Zero-point energy of ³⁹K¹⁹⁷Au from local energies

The ¹Σ⁺ state of ³⁹K¹⁹⁷Au, not rotating, is modelled in cm⁻¹ on the whole line by

H = −0.4977 d²/dx² + V, V = 13660y² + 700y⁴, y = 1 − e⁻ˣ < 1.

Here x = 0.98(r − 2.936) for a bond length r in Å, and the reduced mass 32.529 u gives the kinetic coefficient K = 0.4977. V was fitted to CCSD(T)/def2-TZVPP energies from 2.65 to 3.38 Å (rms error 0.4 cm⁻¹ about its unrounded minimum) and made to keep a single well outside that range; the rounded numbers define H.

Enclose the lowest eigenvalue E₀, and test the spectroscopic formulas for ³⁹K¹⁹⁷Au against it. All claims are about this model, not about experiment.

Bounds, including any figure marked "at least", are rounded outwards (lower ones down, upper ones up). Slacks and percentages come from the printed numbers.

Expanding, V = 13660(x² − x³ + 0.6346x⁴ + …). Perturbation theory then gives levels Y₀₀ + ωₑ(v + ½) − ωₑxₑ(v + ½)², with ωₑ = 2√(0.4977·13660) = 164.9070284, ωₑxₑ = 0.4594434 and Dunham's constant Y₀₀ = 0.0095641.

A Morse curve D(y − η)² has levels (2v + 1)√(KD)(1 − η) − K(v + ½)². With D = 13664 and η = 0, V minus that curve is about −4y² + 700y⁴, which is at least −0.006 (lowest at y = −0.053). So

E₀ ≥ √(0.4977·13664) − 0.4977/4 − 0.006 ≥ 82.335.

For A = d/dx + W(y), H = K A†A + U with U = V − KW² + K(1 − y)dW/dy, so E₀ ≥ min U. A linear W repeats the Morse comparison. A term wy² in W keeps U bounded below for |w| < √(700/0.4977) = 37.5. Take

W = −0.5 + 165.695y,
U ≈ 82.342 − 4.27y² + 700y⁴.

U has minima 82.3355 at y = −0.055 and 82.3355 at y = 0.055, so E₀ ≥ 82.335. That is no real gain over the Morse bound. It is still 0.013 under the best upper bound below, 82.3481687. In an uncertified grid solution the discarded K⟨A†A⟩ accounts for under 10⁻⁵ cm⁻¹, and the rest is the mean of U above the bound.

From above, take φ = exp(−165.2x − 165.7e⁻ˣ). Integrating by parts, 331.4⟨yⁿ⁺¹⟩ = (1 − n)⟨yⁿ⟩ + n⟨yⁿ⁻¹⟩, so ⟨y⟩ = 0.003018, ⟨y²⟩ = 0.003017501509, ⟨y³⟩ = 9.105×10⁻⁶ and ⟨y⁴⟩ = 2.726100×10⁻⁵. The kinetic energy is 0.4977·165.2/2, and

E₀ ≤ ⟨H⟩ ≈ 41.11002000 + 41.21907061 + 0.01908270, at most 82.3481734.

The local energy Hφ/φ ≈ 82.344 − 5.095y² + 700y⁴ has variance σ² = 0.0020996. Also V ≥ 13700y² − 0.6, which puts E₁ above 246. Temple's inequality, E₀ ≥ ⟨H⟩ − σ²/(E₁ − ⟨H⟩), then lowers ⟨H⟩ by 0.0020996/(246 − 82.3481734) ≈ 0.00001283, to E₀ ≥ 82.3481604.

Now multiply φ by a polynomial F(y). Any positive ψ gives Barta's bound E₀ ≥ min Hψ/ψ, which is the factorization with W = −ψ′/ψ; a linear program chooses F for it. Temple's bound uses the F of lowest energy (Ritz's). Each slack is the distance below 82.3481687, relative to the anharmonic shift |E₀ − ωₑ/2| = 0.105.

degree ≤ | Barta | slack | Temple | slack | Ritz (upper) | time
0 | 82.335 | 13% | 82.3481604 | 0.0079% | 82.3481734 | 100 ms
2 | barely better | – | 82.3481640 | 0.0045% | 82.3481701 | 400 ms
4 | barely better | – | 82.3481685 | 0.00019% | 82.3481687 | 500 ms
6 | 82.34791 | 0.25% | 82.3481686 | 9.5×10⁻⁵% | 82.3481687 | 700 ms
8 | 82.3481630 | 0.0054% | 82.3481686 | 9.5×10⁻⁵% | 82.3481687 | 1.1 s

Barta's certificate for degree ≤ 6 is F = 1 + 0.0001585y − 0.003478y² + 0.00584y³ − 1.061y⁴ − 0.767y⁵ + 0.83y⁶. Its local energy dips to 82.347919 at y = −0.106, 82.347920 at y = −0.008 and 82.347919 at y = 0.084, while φ has an rms width of 0.055 in y. Sturm's theorem shows that neither F nor (H − 82.34791)(Fφ)/φ has a root with y ≤ 1.

Barta's bound passes Temple's for φ alone at degree 8. For ³⁹K¹⁹⁷Au the best enclosure is 82.3481686 ≤ E₀ ≤ 82.3481687 cm⁻¹. Hence ωₑ/2 = 82.454 is too high by at least 0.10, ωₑ/2 − ωₑxₑ/4 = 82.33865 is too low by at least 0.0095 and ωₑ/2 − ωₑxₑ/4 + Y₀₀ = 82.3482175 is too high by at least 4.8×10⁻⁵.

Gaps and ratios use the printed bounds unless stated. Intermediate decimals and uncertified values are each rounded from full precision. The final lower bound is the table's at degree 6, and the worked certificates are lower rungs.